An electron and a repulsive charge in a narrow cone: Temple and Lehmann bounds

In effective atomic units, H = −½∇² + 1/r acts in the 3D continuum region r < 3, cos θ > √(3/5), with ψ = 0 at r = 3 and ψ = 0 on the cone. Enclose E, the second level with the angular factor 5cos³θ − 3cos θ. Levels are counted within that sector.

Bounds, including intermediate ones, are rounded outwards (lower ones down, upper ones up). Gaps and percentages come from the printed numbers.

If E < ρ ≤ E₃, the third level, then (H − E)(H − ρ) ≥ 0. That gives Temple's E ≥ ⟨H⟩ − variance/(ρ − ⟨H⟩) whenever ⟨H⟩ < ρ. Since 1/r ≥ 1/3, and the third level without it is at least 10.42, E₃ ≥ 10.75. Rounding down, take ρ = 10.7.

The angular factor is an eigenfunction of the angular Laplacian with eigenvalue −12. Put r = 3x and write the radial function as r³ f(x). On 0 < x < 1,
  Hf = [−x f″ − 8f′ + 6f]/(18x).
The measure is x⁸ dx, and f needs f(1) = 0. The first three basis functions are
  f₁ = 1 − x,  Hf₁ = (7/9)/x − 1/3
  f₂ = x − x²,  Hf₂ = −(4/9)/x + 4/3 − (1/3)x
  f₃ = x² − x³,  Hf₃ = −1 + 2x − (1/3)x²
i, j | ⟨fᵢ, fⱼ⟩ | ⟨fᵢ, Hfⱼ⟩ | ⟨Hfᵢ, Hfⱼ⟩
1, 1 | 1/495 | 23/3240 | 11/324
1, 2 | 1/660 | 5/891 | 77/2430
2, 2 | 1/858 | 83/17820 | 2969/93555
1, 3 | 1/858 | 1/220 | 215/7128
2, 3 | 1/1092 | 101/25740 | 113/3564
3, 3 | 1/1365 | 41/12012 | 211/6435

The 2×2 secular equation 54ε² − 622ε + 1443 = 0 has roots 3.2202 and 8.2984 (rounded up), so E ≤ 8.2984. Lehmann's vector, which maximizes the Temple bound, is near
  f = 3f₁ − 2f₂ = 3 − 5x + 2x²,
  Hf = (29/9)/x − 11/3 + (2/3)x,
with ⟨H⟩ = 7033/2160 ≈ 3.2560 and variance 0.6060. Subtracting 0.6060/7.444 ≈ 0.0814 gives E ≥ 3.1746.
The 3×3 secular equation 648ε³ − 16809ε² + 116844ε − 223496 = 0 has roots 3.2168, 6.6857 and 16.038 (rounded up), so E ≤ 6.6857. Lehmann's vector is near
  f = 20f₁ − 47f₂ + 26f₃ = 20 − 67x + 73x² − 26x³,
  Hf = (328/9)/x − 286/3 + (203/3)x − (26/3)x²,
with ⟨H⟩ = 37505/5598 ≈ 6.700 and variance 0.6425. Subtracting 0.6425/4 ≈ 0.161 gives E ≥ 6.539.

More polynomials close the gap, which is given relative to Δ = E₃ − E ≈ 4.48:
functions | Ritz upper | Temple with Ritz's vector | Lehmann lower | gap/Δ | seconds
2 | 8.3 | −12.9 | 3.2 | 1.1 | 0.004
3 | 6.69 | 6.43 | 6.54 | 0.033 | 0.003
4 | 6.68 | 6.23 | 6.54 | 0.031 | 0.004
5 | 6.6450 | 6.6383 | 6.6424 | 5.8e-4 | 0.005
7 | 6.644652 | 6.644596 | 6.644632 | 4.5e-6 | 0.008
9 | 6.644649989 | 6.644649809 | 6.644649935 | 1.2e-8 | 0.01

The lower bound that each floor gives, with three functions (the last is min Hψ/ψ for a polynomial with two nodes):
floor | ρ | Lehmann
potential's minimum | 10.75 | 6.543
local energy | 11.12 | 6.555
At ρ = 10.7, raising the lower bound from 6.54 to 6.644649935 closes 70% of the 3-function gap.

Local-energy bounds on the same level as the outer wall moves:
outer wall's r | lower | upper
2.1 | 13.1849 | 13.1850
2.7 | 8.1276 | 8.1277
3 | 6.6446 | 6.6447
3.9 | 4.0402 | 4.0403